Bounds on the spin states of two spin-3/2 ions joined by a ligand at 95°

The cluster has eight orbitals and 10 electrons, with model parameters in eV:
- ions A and B: orbitals d₁, d₂ and d₃ at ε = −3.8; U = 4, J = 0.8
- ligand L: orbitals x and y at ε = −6; U = 3, J = 0.6
Each atom has Σ εᵢnᵢ + U Σ nᵢ↑nᵢ↓, plus Kanamori's (U − 5J/2)nᵢnⱼ − 2J Sᵢ·Sⱼ + J(c†ᵢ↑c†ᵢ↓cⱼ↓cⱼ↑ + h.c.) for each pair of its orbitals. The hopping −t Σσ (c†ᵢσ cⱼσ + h.c.) has t = 0.74 for A(d₁)–L(x); t = −0.74 for B(d₁)–L(x); t = 0.68 for A(d₁)–L(y) and B(d₁)–L(y).

E(S) is this finite model's lowest energy with total spin S, measured from −25.2 eV, the rounded minimum without hopping. Which spin is lowest, and how much of the Hilbert space does a proof need?

Bounds are rounded outwards (lower ones down, upper ones up, after a tiny safety margin that can shift even round values). Differences and percentages come from the printed numbers, and those marked ≤ are rounded up.

Write n(s) for an atom with n electrons and spin s. The atomic multiplets used below are
- A and B: 2(1) at −6; 2(0) at −4.4; 3(3/2) at −6.6; 3(1/2) at −4.2; 4(1) at −1.6; 4(0) at 0
- L: 2(1) at −10.8; 2(0) at −9.6 and −8.4; 3(1/2) at −12; 4(0) at −12

Sort the states of spin S into classes by the multiplet on each atom, merging classes that differ by a symmetry of the bond pattern. If a state's parts have lengths xₖ, then ⟨H⟩ ≥ Σ fₖxₖ² − 2Σ τₖₗxₖxₗ, where fₖ is class k's atomic energy and τₖₗ, for l < k, is the norm of the hopping between two classes. So this comparison matrix's lowest eigenvalue bounds E(S) from below. H also conserves the parity of the electron count in each of {A(d₁), L(x), L(y), B(d₁)}, A(d₂), A(d₃), B(d₂) and B(d₃), so each parity sector can have its own matrix, and E(S) is at least the least of their bounds. Numerically a lowest state lies in (even, odd, odd, odd, odd) for S = 0 and 3. There the matrix has 13 classes for S = 0 and three classes for S = 3.

class | A L B | f | τ to earlier rows, S = 0 | τ to earlier rows, S = 3 | x² at the bound, S = 3 | true weight
1 | 3(3/2) 4(0) 3(3/2) | 0 | – | – | 0.930 | 0.930
2 | 3(1/2) 4(0) 3(1/2) | 4.8 | – | no such state | – | –
3 | 4(1) 3(1/2) 3(3/2) | 5 | 1.42 to 1 | 1.42 to 1 | 0.069 | 0.069
4 | 4(1) 4(0) 2(1) | 5.6 | 1.16 to 3 | no such state | – | –
5 | 4(1) 3(1/2) 3(1/2) | 7.4 | 1.42 to 2, 0.821 to 4 | no such state | – | –
6 | 4(0) 4(0) 2(0) | 8.8 | – | no such state | – | –
7 | 4(0) 3(1/2) 3(1/2) | 9 | 1.42 to 2, 1.42 to 6 | no such state | – | –
8 | 4(1) 2(1) 4(1) | 11.2 | 0.821 to 3, 1.16 to 5 | 1.42 to 3 | 0.001 | 0.001
9 | 4(1) 2(0) 4(1) | 12.4 | 1.16 to 3, 0.821 to 5 | no such state | – | –
10 | 4(1) 2(1) 4(0) | 12.8 | 1.00 to 5, 1.00 to 7 | no such state | – | –
11 | 4(1) 2(0) 4(1) | 13.6 | 1.16 to 3, 0.821 to 5 | no such state | – | –
12 | 4(0) 2(0) 4(0) | 15.6 | 1.42 to 7 | no such state | – | –
13 | 4(0) 2(0) 4(0) | 16.8 | 1.42 to 7 | no such state | – | –

With their entries unrounded, the matrices' lowest eigenvalues are at least −0.411619 and −0.387482. Next, keep all states below a cut in f. Alone they give an upper bound. Keeping their coupling to the rest, whose own block is replaced by floors from its comparison matrix, gives a lower bound. For S = 3 the cuts keep 1, 1, 13, 13 and 28 of 28 states. The last row is a verified diagonalization, and the others took 23 s in all.

method | E(0) | E(1) | E(2) | E(3)
classes by charge alone | ≥ −0.81085 | ≥ −0.81086 | ≥ −0.62197 | ≥ −0.39285
classes by multiplet | ≥ −0.42004 | ≥ −0.50586 | ≥ −0.50221 | ≥ −0.39285
classes by multiplet and parity | ≥ −0.41162 | ≥ −0.45521 | ≥ −0.45610 | ≥ −0.38749
cut at 1 eV | [−0.412, 0.001] | [−0.456, 0.001] | [−0.457, 0.001] | [−0.388, 0.001]
cut at 3 eV | [−0.412, 0.001] | [−0.456, 0.001] | [−0.457, 0.001] | [−0.388, 0.001]
cut at 6 eV | [−0.40181, −0.37587] | [−0.40561, −0.37585] | [−0.39699, −0.37581] | [−0.38740, −0.37576]
cut at 10 eV | [−0.38688, −0.37587] | [−0.38696, −0.37585] | [−0.38714, −0.37581] | [−0.38740, −0.37576]
cut at 16 eV | [−0.38688, −0.38687] | [−0.38696, −0.38695] | [−0.38714, −0.38713] | [−0.38740, −0.38739]
all states | [−0.386872, −0.386871] | [−0.386960, −0.386959] | [−0.387135, −0.387134] | [−0.387399, −0.387398]

For S = 3 the multiplet bound in the sector shown misses the last row's upper end by 0.000084 eV, or 0.022% of |E(3)|, which measures the gain from hopping. The ground state is a septet, and the quintet is 0.263 to 0.265 meV higher. Given its upper bound, the rows down to the cut at 10 eV already exclude the other spins shown. Comparing the bounds by multiplet and parity with each other would wrongly favour S = 2.

With every hopping scaled, the bound by multiplet and parity and a numerical eigenvector give these brackets.

factor | E(0) | E(1) | E(2) | E(3) | width/|E(3)|
0.25 | [−0.02529, −0.02517] | [−0.02544, −0.02517] | [−0.02545, −0.02517] | [−0.02518, −0.02517] | ≤0.04%
0.5 | [−0.1016, −0.0998] | [−0.1041, −0.0998] | [−0.1042, −0.0998] | [−0.09990, −0.09989] | ≤0.02%
1.5 | [−0.944, −0.830] | [−1.181, −0.831] | [−1.158, −0.831] | [−0.83312, −0.83278] | 0.041%
2 | [−1.707, −1.397] | [−2.402, −1.397] | [−2.241, −1.399] | [−1.40246, −1.40166] | 0.057%